A Delsarte–Yudin test of the vectors with 4 nonzero entries ±1 in 4 dimensions as a ground state of 1/(r² + 1) on S³

N = 16 classical particles lie on the unit sphere in ℝ⁴, and r is the chord between two. The energy E sums 1/(r² + 1) over all 120 pairs, and E₀ is its minimum. The candidate is the vectors in ℝ⁴ with 4 entries ±1 and any others 0, normalized.

Bounds are rounded outwards (lower ones down, upper ones up). Unlike other decimals, differences from a bound (also as percentages) use its printed value.

A vector that shares j nonzero positions with a given one, i of them with the opposite sign, can be chosen in C(4, j) C(j, i) C(0, 4 − j) 2^(4 − j) ways, and the inner product is (j − 2i)/4.

With t = x·y = 1 − r²/2, a pair has f(t) = 1/(3 − 2t). The zonal polynomials of S³ are P₁ = t, P₂ = (4t² − 1)/3, P₃ = 2t³ − t, P₄ = (16t⁴ − 12t² + 1)/5, P₅ = (16t⁵ − 16t³ + 3t)/3, … Decimals are calculated from unrounded values, and then rounded.
t | partners n | f | P₂ | P₃ | P₄ | P₅
−1 | 1 | 1/5 | 1 | −1 | 1 | −1
−1/2 | 4 | 1/4 | 0 | 1/4 | −1/5 | 0
0 | 6 | 1/3 | −1/3 | 0 | 1/5 | 0
1/2 | 4 | 1/2 | 0 | −1/4 | −1/5 | 0
So E/N = ½ Σ n f = 13/5. The candidate's structure factors S_k = 1 + Σ n P_k are S₁ = 0, S₂ = 0, S₃ = 0, S₄ = 8/5, S₅ = 0, so it's a 3-design. Any configuration's S_k are sums of squares, and for h = Σ c_k P_k,
2E/N = 16c₀ − h(1) + Σ n (f − h) + Σ_(k≥1) c_k S_k.
A bound needs h ≤ f and c₁, c₂, … ≥ 0.

Interpolating f at its own −1, −1/2, −1/2, 0, 0, 1/2, 1/2 gives Newton coefficients 1/5, 1/10, 1/20, 1/30, 1/45, 1/45, 1/45, and h = 1097/2880 + (83/288) P₁ + (77/480) P₂ + (11/144) P₃ + (1/32) P₄ + (1/96) P₅ + (7/2880) P₆. It proves E₀/N ≥ 2.5722, and misses the candidate by (c₄S₄ + c₆S₆)/2 ≈ 0.0278.

In an ideal 4-design, the 15 partners would have Σt = −1, Σt² = 3, Σt³ = −1, Σt⁴ = 1. Radau quadrature puts them at −1 and the roots of 6t² + t − 1, with weights 0.5, 6.4, 8.1. The divided differences of f at −1, −1/2, −1/2, 1/3, 1/3 are
order 0: 1/5, 1/4, 1/4, 3/7, 3/7
order 1: 1/10, 1/8, 3/14, 18/49
order 2: 1/20, 3/28, 9/49
order 3: 3/70, 9/98
order 4: 9/245
Newton's products expand as
t + 1 = 1 + P₁
(t + 1)(t + 1/2) = 3/4 + (3/2) P₁ + (3/4) P₂
(t + 1)(t + 1/2)² = 3/4 + (7/4) P₁ + (3/2) P₂ + (1/2) P₃
(t + 1)(t + 1/2)²(t − 1/3) = 3/16 + (2/3) P₁ + P₂ + (5/6) P₃ + (5/16) P₄
So h = 369/980 + (269/980) P₁ + (543/3920) P₂ + (51/980) P₃ + (9/784) P₄. The slack f − h = (9/245)(t + 1)(t + 1/2)²(t − 1/3)²/(3/2 − t) is nonnegative on [−1, 1). Hence E₀/N ≥ (16c₀ − h(1))/2 = (16 × 369/980 − 209/245)/2, and
2.5857 ≤ E₀/N ≤ 2.6000.

These bounds differ by 0.0143, which is 5.4% of the 0.265 saved over random positions. Of the slack, 14.3% comes from t = 0, 21.4% from t = 1/2 and 64.3% from S₄. The candidate is not a ground state: numerical descent reaches a verified E/N ≤ 2.5877, which is below the candidate's E/N by 0.0123, or 86% of the gap. So 2.5857 ≤ E₀/N ≤ 2.5877.

Lower degrees give 2.39 (degree 1, contacts at −0.067), 2.531 (degree 2, contacts at −1, 0.143) and 2.582 (degree 3, contacts at −0.584, 0.311).